Order of two Bloch levels at Γ in a body-centred tetragonal lattice with space group I4₁/amd

A particle in the infinite continuum has H = −∇² + V, with

V = 2 C₁
C₁ = cos 2x sin y sin z + cos x cos 2y cos z

The coordinates are the phases bᵢ·r of the conventional cell's reciprocal basis, so ∇² = ∂x² + ∂y² + 0.75∂z², with energies in units of ħ²b₁²/2m. Reciprocal vectors G = (h, j, l) have integer entries with h + j + l even, and |G|² = h² + j² + 0.75l².

At Bloch vector k = (0, 0, 0), sector A is even under (x, y, z) → (−x, y, z), and odd under (x, −y + π, z) and (x, y + π, −z). Sector B is even under (−x, y, z), and odd under (y + π/2, x + π/2, z + 3π/2) and (−x, y + π, −z). Bound their lowest levels, E_A and E_B, and Δ = E_B − E_A.

Bounds are rounded outwards (lower ones down, upper ones up). Percentages, and bounds on Δ for this V, come from the printed numbers.

Term by term V ≥ −(2×2) = −4, and subdividing the cell proves V ≥ v = −2.83.

Sector A has symmetrized waves of kinetic energy 1.75, 2, 5, …, of which eleven are needed.

function | kinetic energy t | mean square
f₁ = cos y cos z | 1.75 | 1/4
f₂ = cos x cos y | 2 | 1/4
f₃ = cos x cos y cos 2z | 5 | 1/8
f₄ = cos 2x cos y cos z | 5.75 | 1/8
f₅ = cos x sin 2y sin z | 5.75 | 1/8
f₆ = cos 3y cos z | 9.75 | 1/4
f₇ = cos x cos 3y | 10 | 1/4
f₈ = cos 2x sin 2y sin 2z | 11 | 1/8
f₉ = cos x cos 3y cos 2z | 13 | 1/8
f₁₀ = cos 3x sin 2y sin z | 13.75 | 1/8
f₁₁ = cos 2x cos 3y cos z | 13.75 | 1/8

C₁f₁ = (1/4) f₂ + (1/4) f₃ + (1/4) f₇ + (1/4) f₈ + (1/4) f₉
Vf₁ = 0.5 f₂ + 0.5 f₃ + 0.5 f₇ + 0.5 f₈ + 0.5 f₉
C₁f₂ = (1/4) f₁ + (1/4) f₄ + (1/4) f₅ + (1/4) f₆ + (1/4) f₁₀ + (1/4) f₁₁
Vf₂ = 0.5 f₁ + 0.5 f₄ + 0.5 f₅ + 0.5 f₆ + 0.5 f₁₀ + 0.5 f₁₁

So f₁ has energy θ = 1.75, and squared couplings (after normalization) w₂ = 0.5² = 0.25, w₃ = 0.5²/2 = 0.125, w₇ = 0.5² = 0.25, w₈ = 0.5²/2 = 0.125 and w₉ = 0.5²/2 = 0.125. Orthogonal to f₁ and f₂, H ≥ t + v ≥ 5 − 2.83 = 2.17. So E = 1.15 is a lower bound if the Schur complement of H − E on f₁ and f₂ is nonnegative. Each other function lowers that by at most the product of its couplings over t + v − E, which leaves 1/4 × [[a, b], [b, c]], with
a = 0.6 − 0.125/1.02 − 0.25/6.02 − 0.125/7.02 − 0.125/9.02 ≥ 0.404
c = 0.85 − 0.25/1.77 − 0.25/5.77 − 0.25/9.77 ≥ 0.639
b = 0.5
As a > 0 and ac ≥ b², E_A ≥ 1.15. From above, f₁ + u f₂ has energy (1.75 + u + 2 u²)/(1 + u²), and u = −0.78 gives E_A ≤ 1.36.

Sector B starts at t = 1.75, 2, 3, …, of which nine are needed.

function | t | mean square
g₁ = cos x sin z − sin y cos z | 1.75 | 1/2
g₂ = cos x sin y | 2 | 1/4
g₃ = cos 2x sin y cos z + cos x cos 2y sin z | 5.75 | 1/4
g₄ = cos 2x sin 2z − cos 2y sin 2z | 7 | 1/2
g₅ = cos 3x sin z + sin 3y cos z | 9.75 | 1/2
g₆ = cos 3x sin y − cos x sin 3y | 10 | 1/2
g₇ = cos 2x cos 2y sin 2z | 11 | 1/8
g₈ = cos 3x sin y cos 2z + cos x sin 3y cos 2z | 13 | 1/4
g₉ = cos 3x cos 2y sin z − cos 2x sin 3y cos z | 13.75 | 1/4

C₁g₁ = (1/2) g₂ − (1/4) g₄ + (1/4) g₆ + (1/2) g₇ − (1/4) g₈
Vg₁ = g₂ − 0.5 g₄ + 0.5 g₆ + g₇ − 0.5 g₈
C₁g₂ = (1/4) g₁ − (1/4) g₃ + (1/4) g₅ − (1/4) g₉
Vg₂ = 0.5 g₁ − 0.5 g₃ + 0.5 g₅ − 0.5 g₉

Here θ = 1.75, and w₂ = 1²/2 = 0.5, w₄ = 0.5² = 0.25, w₆ = 0.5² = 0.25, w₇ = 1²/4 = 0.25 and w₈ = 0.5²/2 = 0.125. Keeping g₁ and g₂, with E = 0.16 below 3 − 2.83:
a = 1.59 − 0.25/4.01 − 0.25/7.01 − 0.25/8.01 − 0.125/10.01 ≥ 1.448
c = 0.92 − 0.125/2.76 − 0.25/6.76 − 0.125/10.76 ≥ 0.826
b = 0.5
As a > 0 and ac ≥ b², E_B ≥ 0.16. From above, g₁ + u g₂ has energy (1.75 + u + u²)/(1 + 0.5 u²), and u = −1.2 gives E_B ≤ 1.16.

So far −1.2 ≤ Δ ≤ 0.01, which leaves the order open. Now let P project on a sector's n functions of least kinetic energy, listed above or not. Ritz's upper bound ignores the rest. Schur's lower bound keeps the couplings to them, but lowers V to −2.83 among them. Aronszajn's lowers W = V + 2.83 ≥ 0 to WP(PWP)⁻¹PW, and also bounds the second level, which Temple's inequality needs.

sector | n | Ritz (upper) | Schur | Aronszajn | Temple | (upper − best lower)/splitting | time
A | 1 | 1.75 | −0.93 | −0.84 | no bound | 1093% | 4 ms
A | 3 | 1.34 | 1.20 | 1.21 | 0.57 | 55% | 4 ms
A | 7 | 1.317 | 1.239 | 1.242 | 0.745 | 32% | 4 ms
A | 17 | 1.26325 | 1.26277 | 1.26278 | 1.25529 | 0.20% | 5 ms
A | 40 | 1.262928 | 1.262841 | 1.262842 | 1.260807 | 0.036% | 8 ms
A | 88 | 1.26285058 | 1.26285046 | 1.26285046 | 1.26284556 | 5.1×10⁻⁵% | 19 ms
B | 1 | 1.75 | −1.02 | −0.85 | no bound | 1097% | 5 ms
B | 3 | 1.16 | 0.95 | 0.97 | 0.21 | 80% | 4 ms
B | 7 | 1.081 | 1.005 | 1.011 | 0.675 | 30% | 5 ms
B | 16 | 1.02651 | 1.02573 | 1.02576 | 1.01643 | 0.32% | 5 ms
B | 37 | 1.025839 | 1.025827 | 1.025827 | 1.025593 | 0.0051% | 8 ms
B | 83 | 1.02582794 | 1.02582793 | 1.02582792 | 1.02582772 | 4.2×10⁻⁶% | 16 ms

Hence −0.23702265 ≤ Δ ≤ −0.23702252, and B is lower. Among all the levels at this k (uncertified), E_A is shared by bands 3 and 4 and E_B is band 2.

First-order perturbation theory gives Δ = 0, missing the splitting. Second order gives 1.75 − 0.25/0.25 − 0.125/3.25 − 0.25/8.25 − 0.125/9.25 − 0.125/11.25 ≈ 0.657 for A, which is provably too low, by about 256% of |Δ|. For B it gives 1.75 − 0.5/0.25 − 0.25/5.25 − 0.25/8.25 − 0.25/9.25 − 0.125/11.25 ≈ −0.366, which is provably too low, by about 587% of |Δ|.

With λV in place of V, the two unrounded second-order sums predict Δ ≈ −1.023 λ².

λ | predicted | certified Δ
−1 | −1.02 | [−0.238, −0.237]
0.25 | −0.0639 | [−0.0415, −0.0414]
0.5 | −0.256 | [−0.104, −0.103]
1 | −1.02 | [−0.238, −0.237]
2 | −4.09 | [−0.573, −0.572]
4 | −16.4 | [−1.52, −1.51]